Choosing N-representability conditions beyond P, Q and G: 9 electrons in 8 orbitals of NiB at 2.05 Å

NiB, with its nuclei 2.05 Å apart along z. We keep 9 electrons in 8 localized ROHF/def2-TZVP orbitals of the quartet, and freeze the other 24. Filled in the mean field: 1 = σ(Ni–B), 2 = dxz(Ni), 3 = dz²(Ni). Half filled: 4 = σ′(Ni–B), 5 = dxy(Ni), 6 = py(B). Empty: 7 = σ*(Ni–B), 8 = px(B).

H = Σ h_pq E_pq + ½ Σ (pq|rs)(E_pq E_rs − δ_qr E_ps), where E_pq = a_p†a_q + b_p†b_q, and a and b annihilate up and down electrons. Our bounds are for this finite model, defined by these rounded integrals, with h_pq = h_qp, (pq|rs) = (qp|rs) = (rs|pq) and all others zero. Repulsion integrals under 5 were replaced by their mean field. All energies are in millihartree.
h11 = −3138, h22 = −5125, h33 = −5016, h44 = −2547, h55 = −5112, h66 = −2517, h77 = −2686, h88 = −2592, h13 = −223, h14 = −284, h17 = 172, h28 = 266, h34 = −62, h37 = −471, h47 = −82
(11|11) = 433, (11|22) = 316, (11|33) = 316, (11|44) = 354, (11|55) = 306, (11|66) = 382, (11|77) = 310, (11|88) = 416, (22|22) = 935, (22|33) = 866, (22|44) = 256, (22|55) = 890, (22|66) = 250, (22|77) = 360, (22|88) = 254, (33|33) = 894, (33|44) = 255, (33|55) = 860, (33|66) = 250, (33|77) = 360, (33|88) = 251, (44|44) = 400, (44|55) = 252, (44|66) = 350, (44|77) = 267, (44|88) = 383, (55|55) = 991, (55|66) = 246, (55|77) = 357, (55|88) = 245, (66|66) = 391, (66|77) = 270, (66|88) = 386, (77|77) = 298, (77|88) = 285, (88|88) = 476
(12|12) = 6, (13|13) = 8, (14|14) = 59, (16|16) = 70, (17|17) = 51, (18|18) = 75, (23|23) = 24, (25|25) = 36, (27|27) = 6, (28|28) = 13, (34|34) = 5, (35|35) = 41, (37|37) = 31, (46|46) = 28, (47|47) = 48, (48|48) = 31, (57|57) = 6, (67|67) = 12, (68|68) = 21, (78|78) = 13
(11|13) = 24, (11|14) = 9, (11|17) = −88, (11|28) = 14, (11|34) = 18, (11|47) = −54, (22|13) = 33, (22|14) = 74, (22|17) = 7, (22|28) = −82, (22|37) = 117, (22|47) = 48, (33|13) = 35, (33|14) = 73, (33|17) = 6, (33|28) = −73, (33|37) = 122, (33|47) = 46, (44|13) = 9, (44|14) = −57, (44|17) = −38, (44|28) = 11, (44|34) = 18, (44|47) = −76, (55|13) = 27, (55|14) = 73, (55|17) = 13, (55|28) = −77, (55|37) = 114, (55|47) = 53, (66|13) = 12, (66|14) = −31, (66|17) = −66, (66|28) = 14, (66|34) = 16, (66|37) = −6, (66|47) = −58, (77|13) = 15, (77|14) = 24, (77|17) = −35, (77|28) = −8, (77|34) = 6, (77|37) = 17, (77|47) = −5, (88|13) = 14, (88|14) = −41, (88|17) = −81, (88|28) = 22, (88|34) = 20, (88|37) = −8, (88|47) = −72
(12|18) = 13, (13|14) = 9, (13|17) = −11, (13|34) = 5, (13|37) = 6, (14|17) = −8, (14|28) = −8, (14|34) = −5, (14|37) = 7, (14|47) = 32, (16|46) = −22, (16|67) = −13, (17|28) = −11, (17|34) = −9, (17|37) = 10, (17|47) = 26, (18|48) = −28, (18|78) = −20, (23|27) = 5, (28|37) = −16, (28|47) = −12, (34|47) = −11, (35|57) = 7, (37|47) = 11

How cheaply can we bound the energy E of the lowest quartet to within 3? The variational 2-RDM (two-electron reduced density matrix) lower bound, or bootstrap, is a semidefinite program. Its unknowns are the one- and two-body moments (expectation values), and it minimizes ⟨H⟩ under conditions that the true state meets. The moments that it finds, the minimizer, need not be those of any state. They can be taken real, and averaged over spin rotations and the changes of orbitals' signs that leave H unchanged. For an open shell, averaging over rotations makes the program smaller but the bound weaker. We start with the sum rules ⟨N⟩ = 9, ⟨E_pq N⟩ = 9⟨E_pq⟩ and ⟨S²⟩ = 15/4, and with ⟨O†O⟩ ≥ 0 for every O that removes two electrons (the P condition), adds two (Q) or moves one (G). At each step we try further conditions, going on to larger ones, up to a limit, if none gains much. We shortlist them by their results, and from that list keep the cheapest that meets the target, or else the cheapest that gains at least half as much as the best.

For orbital 1, say, α1 = a1†a1, β1 = b1†b1, α1′ = 1 − α1, n1 = E11, m1 = 2 − n1, q1 = n1 − 1, S1 is its spin, and z1 and s1 project on zero and single occupation. A configuration lists the number of electrons in each orbital. The upper bound comes from a truncated configuration-interaction (CI) trial state, here CISD (up to two electrons moved from 22211100), at −20365.14. Its main configurations, with their weights rounded down, are 22211100 94.4%, 02211102 1.1%, 12211110 1.0%, 22111110 0.68%, 12201102 0.55%, 22201110 0.55%. We build several such states with the help of full CI, which is affordable here, and pick one with a small error. Full CI also guides the search, by showing how much is left to gain. Numbers are computed in floating point unless they are called proved. Proved bounds are rounded outwards. Unproved energies and gains can be off by 1 in their last digit, as we round them so that they add up. Working uses the printed numbers, an expectation value given without working uses the unrounded moments, and a 0 may be a small number rounded.

Step 1. P, Q and G give −20401.30, which leaves a gap of 36.16. We show a few of the moments, rounded, in units of 10⁻³. We mostly pick ones that differ a lot from the trial state's, or that a test below depends on.
moment | meaning | trial state | minimizer
q6 | excess electrons in py(B) | 0 | −230
s6 | py(B) singly occupied | 1000 | 750
z1 | σ(Ni–B) empty | 15 | 61
m2q5 | holes in dxz(Ni) times excess electrons in dxy(Ni) | 0 | 85
m3q5 | holes in dz²(Ni) times excess electrons in dxy(Ni) | 0 | 150
S1·S6 | spin correlation of σ(Ni–B) and py(B) | 5 | 31
E73 | an electron from dz²(Ni) to σ*(Ni–B) | −39 | −61
Against the trial state, the minimizer changes the terms of H that move no electrons by +65.6. Among the others, it saves most on moving an electron from dz²(Ni) to σ*(Ni–B) (−17.9), then an electron from σ(Ni–B) to σ*(Ni–B) (−12.2), then an electron from σ′(Ni–B) to σ*(Ni–B) (−11.1).

Erdahl's T1 condition is ⟨O†O + OO†⟩ ≥ 0 for any sum O of products of three annihilators. The three-body terms cancel. T2 is like T1, but for products of a creator followed by two annihilators. The negative eigenvalues of the whole T1 matrix, over spin orbitals, add up to −971 in those units, with most weight on products of the orbitals 178 (11%), 168 (6%), 137 (6%) and 447 (5%). Those of T2 add up to −3208, led by 1†17 (4%), 7†47 (3%), 1†14 (3%) and 4†17 (3%).

To find the numbered tests, we scan thousands of simple inequalities at the minimizer, and pick a few that it breaks, favouring short ones with a large estimated gain. For contrast, we sometimes add one that it meets.

(1) W = S1·S4 − 3 S1·S6 vanishes unless σ(Ni–B) has an unpaired electron. If only orbital 4 has one too, W ≥ −¾, and if only 6 has, W ≥ −¾. If both have, W is −½ in the quartet and ½ ± ½√13 in the doublets. So, rounding down, W ≥ −(11/8) s1.
⟨(11/8) s1 + S1·S4 − 3 S1·S6⟩ = (11/8)(27) + (−10) − 3(31) ≈ −66, which is impossible. The trial state gives 8.9.

(2) X = m2 + m3 − q5, or 5 less the electrons in dxz(Ni), dz²(Ni) and dxy(Ni), takes integer values, so X² ≥ X.
⟨X⟩ = ⟨m2 + m3 − q5⟩ = 111 + 225 − 161 = 175
⟨X²⟩ = ⟨1 + m2 + m3 + 2 z2 + 2 z3 − s5 + 2 m2m3 − 2 m2q5 − 2 m3q5⟩ = 1000 + 111 + 225 + 2(3) + 2(8) − 839 + 2(22) − 2(85) − 2(150) = 93
⟨½X(X − 1)⟩ = ½(93) − ½(175) = −41, which is impossible. The trial state gives 2.

Braces limit O to some orbitals. Three sets in braces give the orbitals for each of O's three factors. Doublet or quartet limits O to that spin. We can ask that a few orbitals have a positive reduced density matrix, with only the electron numbers and spins that the other orbitals can complete. Its higher moments are new unknowns, shared with any other condition on those orbitals.
A condition's cost is its number of Lagrange multipliers: one for an equation or inequality, and r(r + 1)/2 for each spin block with r rows, which makes 6304 for P, Q and G. Its least eigenvalue is that of its matrix at the current minimizer, in the moments' units, with a row for each distinct product of operators. Its gain is the rise in the bound when we add it and solve again. A density matrix has a row for each allowed state. Higher moments are chosen to make the least eigenvalue as large as possible, even where kept conditions share them.
To search for good orbitals for a type of condition, we estimate the gains of many choices, solve with up to three of the most promising, and list the best. Other candidates may just take the orbitals of a numbered test. In all we solve with 13 conditions, and list 9.
condition | cost | least eigenvalue | gain
(2) alone | 1 | – | 1.99
density matrix of {1,4,6} | 104 | −3.5 | 3.81
density matrix of {2,3,5} | 104 | −0.40 | 1.99
(1) for every choice of orbitals | 336 | – | 1.25
doublet T2 on {1,4,6,7}†{1}{1,4,6,7} | 406 | −34 | 3.83
density matrices of {1,4,6}, {1,5,6}, {1,6,7} and {1,6,8} | 416 | −3.5 | 4.89
T2 on {1,4,6} | 423 | −36 | 2.47
T1 on {1,4,7}{1,6,7}{2,4,7,8} | 1126 | −33 | 4.74
doublet T1 on {1,7,8}{3,4,6,7}{1,4,6,7,8} | 1653 | −29 | 6.19
We keep the density matrix of {1,4,6}, and the gap falls to 32.35.

Step 2.
moment | meaning | trial state | minimizer
m3 | holes in dz²(Ni) | 13 | 237
s5 | dxy(Ni) singly occupied | 1000 | 839
s6 | py(B) singly occupied | 1000 | 850
m1n7 | holes in σ(Ni–B) times electrons in σ*(Ni–B) | 31 | 162
E73 | an electron from dz²(Ni) to σ*(Ni–B) | −39 | −46

The negative eigenvalues of T1 add up to −878, led by 178 (14%), 147 (7%), 467 (6%) and 137 (5%). Those of T2 add up to −2960, led by 1†17 (4%), 3†18 (3%), 7†47 (3%) and 1†18 (3%).

(3) While py(B) holds one electron, the other orbitals have spin 1 or 2, to make 3/2 in all. Then S6·S = ½(S² + S6² − (S − S6)²) is 5/4 or −¾. So S6·S ≤ (5/4) s6.
⟨S6·S⟩ = ⟨¾ s6 + S1·S6 + S2·S6 + S3·S6 + S4·S6 + S5·S6 + S6·S7 + S6·S8⟩ = ¾(850) + 0 + 6 + 52 + 209 + 196 + 5 + 31 = 1136.5
⟨(5/4) s6 − S6·S⟩ = (5/4)(850) − 1136.5 = −74, which is impossible. The trial state gives 2.7.

(4) This tests the spins and occupations of σ(Ni–B), σ*(Ni–B) and px(B) with the T1 operators u = a1a7b8 and v = b1a7a8, writing (u,v) for ⟨u†v + vu†⟩.
(u,u) = ⟨α1α7β8 + α1′α7′β8′⟩ = ⟨α1′ − α1′α7 − α1′β8 + α7β8⟩ = 54 − 41 − 45 + 23 = −9, which is already impossible
(v,v) = ⟨β1α7α8 + β1′α7′α8′⟩ = ⟨β1′ − β1′α7 − β1′α8 + α7α8⟩ = 54 − 40 − 45 + 29 = −2, which is already impossible
(u,v) = ⟨−a1†b8†b1a8⟩ = 6
For O = u − v, (O,O) = −9 + (−2) − 2(6) = −23, which is impossible. The trial state gives 8.4.

T2′ extends T2 by letting each of its two squares add its own single annihilators, on any of the same orbitals, to O.
We solve with 22 conditions, and list 12. From a long list like this one we also drop some at random, but never the best of all.
condition | cost | least eigenvalue | gain
(4) with any coefficients | 3 | −12 | 0.30
(3) for every choice of orbitals | 8 | – | 0.98
density matrix of {1,7,8} | 104 | −1.1 | 0.85
T2 on {1,4,7} | 423 | −18 | 1.56
doublet T2 on {1,3,4,7}†{1,7}{1,4,6,7} | 1176 | −26 | 2.82
T1 on {1,4,8}{4,7,8}{1,2,3,4,7} | 1312 | −25 | 5.23
doublet T1 on {1,2,7}{1,4,8}{2,3,4,7,8} | 1431 | −27 | 5.11
doublet T1 on {1,7,8}{3,4,6,7}{1,4,6,7,8} | 1653 | −29 | 4.90
T1 on {1,2,3,4,7,8} | 2695 | −30 | 6.67
T2′ on {1,3,4,7} | 2928 | −42 | 5.67
doublet T1 on {1,3,7,8}{1,4,7,8}{2,3,4,6,7,8} | 3741 | −36 | 7.72
T2′ on {1,3,4,6,7}†{1,4,7}{1,3,4,7} | 4120 | −40 | 5.91
We keep T1 on {1,4,8}{4,7,8}{1,2,3,4,7}, and the gap falls to 27.12.

Step 3.
moment | meaning | trial state | minimizer
n8 | electrons in px(B) | 39 | 277
s6 | py(B) singly occupied | 1000 | 767
z1 | σ(Ni–B) empty | 15 | 39
m3q5 | holes in dz²(Ni) times excess electrons in dxy(Ni) | 0 | 151
E73 | an electron from dz²(Ni) to σ*(Ni–B) | −39 | −55

The negative eigenvalues of T1 add up to −257, led by 146 (16%), 168 (10%), 167 (7%) and 178 (5%). Those of T2 add up to −1262, led by 1†17 (7%), 1†14 (4%), 1†18 (3%) and 7†37 (3%).

(5) X = α5 + β5 − β2′ − α3′ − β3′ takes integer values, so X(X − 1) ≥ 0.
⟨½X(X − 1)⟩ = ⟨β2′ + α3′ + β3′ + β2′α3′ + β2′β3′ − β2′α5 − β2′β5 + α3′β3′ − α3′α5 − β3′α5 − α3′β5 − β3′β5 + α5β5⟩ = 37 + 113 + 113 + 5 + 6 − 34 − 32 + 9 − 89 − 100 − 100 − 89 + 136 = −25, which is impossible. The trial state gives 1.5.

(6) An orbital that is empty or doubly occupied acts as a spin ½ (Anderson's pseudospin), which adding a pair flips. W = ¼[(n1 − 1)(n3 − 1) + (E13² + E31²)] is a product of the pseudospins of σ(Ni–B) and dz²(Ni). It is ¼ or −¾ if neither is singly occupied, and otherwise 0. So W ≤ ¼(1 − s3).
⟨¼(1 − s3) − W⟩ = ⟨¼ m1 + ½ z3 − ¼ m1m3 − ½ E31²⟩ = ¼(102) + ½(9) − ¼(76) − ½(9) = 6.5, so it holds. The trial state gives 11.2.

(7) This tests the amplitude for moving an electron from σ(Ni–B) to σ*(Ni–B) with the T2 operators u = b1†a1a7, v = b4†a1a7, w = b6†a1a6 and x = b4†a1a4.
(u,u) = ⟨α1β1′α7 + α1′β1α7′⟩ = ⟨α1′ − α1′β1′ − α1′α7 + β1′α7⟩ = 51 − 39 − 30 + 29 = 11
(v,v) = ⟨α1β4′α7 + α1′β4α7′⟩ = ⟨α7 + α1′β4 − α1′α7 − β4α7⟩ = 79 + 18 − 30 − 38 = 29
(w,w) = ⟨α1α6β6′ + α1′α6′β6⟩ = ⟨α6 − α1′α6 + α1′β6 − α6β6⟩ = 402 − 25 + 25 − 18 = 384
(x,x) = ⟨α1α4β4′ + α1′α4′β4⟩ = ⟨α4 − α1′α4 + α1′β4 − α4β4⟩ = 514 − 28 + 18 − 73 = 431
(u,v) = ⟨b4†b1α1′ − b4†b1α7⟩ = 11 − (−9) = 20
(u,w) = ⟨−a7†b6†b1a6⟩ = −38
(u,x) = ⟨−a7†b4†b1a4⟩ = 48
(v,w) = ⟨−a7†b6†b4a6⟩ = 19
(v,x) = ⟨a7†a4 − a7†a4α1′ − a7†a4β4⟩ = 84 − 6 − 26 = 52
(w,x) = ⟨−a4†b6†b4a6⟩ = 127
For O = 13u − 6v + 2w − x, (O,O) = 169(11) + 36(29) + 4(384) + 431 − 156(20) + 52(−38) − 26(48) − 24(19) + 12(52) − 4(127) = −1814, which is impossible. The trial state gives 2199.

We solve with 20 conditions, and list 12.
condition | cost | least eigenvalue | gain
(5) alone | 1 | – | 0.40
(7) with any coefficients | 10 | −8.6 | 0.34
density matrix of {1,3} | 15 | −1.4 | 0.01
doublet T1 on {6}{1,4,7,8}{1,2,3,4,7,8} | 528 | −28 | 1.50
density matrix of {1,4,6,7} | 878 | −0.94 | 4.22
density matrix of {1,3,4,7} | 878 | −0.52 | 4.75
T1 on {1,3,6}{1,3,6,7,8}{3,4,6,7,8} | 1960 | −28 | 1.93
doublet T1 on {1,3,7,8}{1,4,7,8}{2,3,4,6,7,8} | 3741 | −28 | 2.51
quartet T2 on {1,3,4,6,7,8} | 4095 | −19 | 1.61
T1 on {1,2,3,4,6,7,8} | 6958 | −28 | 3.23
T2′ on {1,4,6,7,8} | 10455 | −49 | 5.55
T2′ on {1,3,4,5,6,7}†{1,3,4,7}{1,3,4,5,6,7} | 24480 | −55 | 6.13
We keep the density matrix of {1,3,4,7}, and the gap falls to 22.37.

Step 4. The unit is now 10⁻⁴.
moment | meaning | trial state | minimizer
n8 | electrons in px(B) | 389 | 2019
s6 | py(B) singly occupied | 10000 | 8620
q6n8 | excess electrons in py(B) times electrons in px(B) | 0 | −1021
S6·S8 | spin correlation of py(B) and px(B) | 3 | 242
E73 | an electron from dz²(Ni) to σ*(Ni–B) | −394 | −430
Against the trial state, the minimizer changes the terms of H that move no electrons by +44.1. Among the others, it saves most on moving an electron from dz²(Ni) to σ*(Ni–B) (−10.3), then an electron from σ′(Ni–B) to σ*(Ni–B) (−8.6), then an electron from σ(Ni–B) to σ*(Ni–B) (−7.6).

The negative eigenvalues of T1 add up to −2328, led by 146 (14%), 268 (13%), 168 (11%) and 457 (8%). Those of T2 add up to −9678, led by 1†17 (4%), 1†28 (3%), 4†16 (3%) and 6†47 (2%).

(8) This tests the spins and occupations of σ(Ni–B), py(B) and px(B) with the T1 operators u = a1a6b8 and v = a1b6a8.
(u,u) = ⟨α1α6β8 + α1′α6′β8′⟩ = ⟨α1′ − α1′α6 − α1′β8 + α6β8⟩ = 480 − 205 − 322 + 169 = 122
(v,v) = ⟨α1β6α8 + α1′β6′α8′⟩ = ⟨α1′ − α1′β6 − α1′α8 + β6α8⟩ = 480 − 234 − 301 + 169 = 114
(u,v) = ⟨−a6†b8†b6a8⟩ = 161
For O = u − v, (O,O) = 122 + 114 − 2(161) = −86, which is impossible. The trial state gives 158.

condition | cost | least eigenvalue | gain
density matrix of {1,6,8} | 104 | −2.9 | 0.32
(8) for every choice of orbitals | 168 | – | 0.09
density matrices of {1,2,4,8} and {1,4,6,7} | 1756 | −8.5 | 4.65
doublet T1 | 14196 | −246 | 2.13
all of T1 | 15792 | −246 | 2.13
T2′ on {1,2,4,6,8}†{4,6,7,8}{1,2,6,7,8} | 16513 | −339 | 3.59
T2′ on {1,2,4,6,7,8}†{1,4,7,8}{1,2,6,7,8} | 23271 | −395 | 3.50
We keep the density matrices of {1,2,4,8} and {1,4,6,7}, and the gap falls to 17.72.

Step 5. The unit is now 10⁻³.
moment | meaning | trial state | minimizer
m3 | holes in dz²(Ni) | 13 | 179
s5 | dxy(Ni) singly occupied | 1000 | 865
s6 | py(B) singly occupied | 1000 | 838
S1·S5 | spin correlation of σ(Ni–B) and dxy(Ni) | 5 | 17
E73 | an electron from dz²(Ni) to σ*(Ni–B) | −39 | −46

The negative eigenvalues of T1 add up to −75, led by 457 (17%), 178 (16%), 168 (15%) and 288 (6%). Those of T2 add up to −432, led by 1†15 (5%), 5†45 (5%), 5†17 (4%) and 5†18 (3%).

(9) The spin of dxy(Ni) can couple to σ(Ni–B) only while that holds one electron, and S1·S5 is −¾ in a singlet and ¼ in a triplet. So S1·S5 ≤ ¼ s1.
⟨¼ s1 − S1·S5⟩ = ¼(37) − 17 = −7.75, which is impossible. The trial state gives 0.6.

(10) While dxy(Ni) holds one electron, the other orbitals have spin 1 or 2, to make 3/2 in all. Then S5·S = ½(S² + S5² − (S − S5)²) is 5/4 or −¾. So S5·S ≤ (5/4) s5.
⟨S5·S⟩ = ⟨¾ s5 + S1·S5 + S2·S5 + S3·S5 + S4·S5 + S5·S6 + S5·S7 + S5·S8⟩ = ¾(865) + 17 + 4 + 13 + 204 + 200 + 9 + 31 ≈ 1127
⟨(5/4) s5 − S5·S⟩ = (5/4)(865) − 1127 ≈ −46, which is impossible. The trial state gives 3.7.

condition | cost | least eigenvalue | gain
(10) alone | 1 | – | 0.54
(9) alone | 1 | – | 0.10
(10) for every choice of orbitals | 8 | – | 0.68
density matrix of {1,5} | 15 | −4.1 | 0.10
density matrices of {1,3,5}, {1,4,5}, {1,5,6} and {1,5,7} | 416 | −1.4 | 0.18
all of T1 | 15792 | −7.7 | 0.86
T2′ on {1,2,4,6,8}†{4,6,7,8}{1,2,6,7,8} | 16513 | −10 | 0.68
doublet T2 on {1,2,3,4,5,7,8}†{1,3,4,7,8}{1,2,3,4,5,7} | 47586 | −22 | 1.78
We keep doublet T2 on {1,2,3,4,5,7,8}†{1,3,4,7,8}{1,2,3,4,5,7}, and the gap falls to 15.94.

In one more step we solve with 3 conditions, but the one that we would keep narrows the gap by only 2%. We stop without it.

These five additions cost 51636, and fall short of the target. Leaving out each addition in turn would lose 0.00, 0.02, 1.73, 3.64 and 1.78. For comparison, P, Q and G would leave 25.79 with all of T1 at a cost of 15792, or 11.17 with all of T2′ at a cost of 164856.

For the member of the multiplet with Sz = S, which S₊ annihilates, instead of the average over rotations, P, Q and G alone would cost 18200 and leave an energy gap of 13.23.

For the conditions that we kept, the Lagrange multipliers write H as a constant plus terms with nonnegative expectation values (a sum-of-squares certificate, too long to print). Rounding them and the trial state, checking in exact arithmetic and rounding the result outwards proves −20381.09 ≤ E ≤ −20365.14.
Evaluating the certificate in the trial state shows where the remaining gap is, rounded so as to add up: 0.76 in P, 1.48 in Q, 8.26 in G, 0.04 in T1 on {1,4,8}{4,7,8}{1,2,3,4,7}, 1.76 in the density matrix of {1,3,4,7}, 0.73 in the density matrices of {1,2,4,8} and {1,4,6,7} and 2.91 in doublet T2 on {1,2,3,4,5,7,8}†{1,3,4,7,8}{1,2,3,4,5,7}. The other condition has under 0.01. Full CI gives −20365.93, so 0.79 of the gap is the trial state's own error.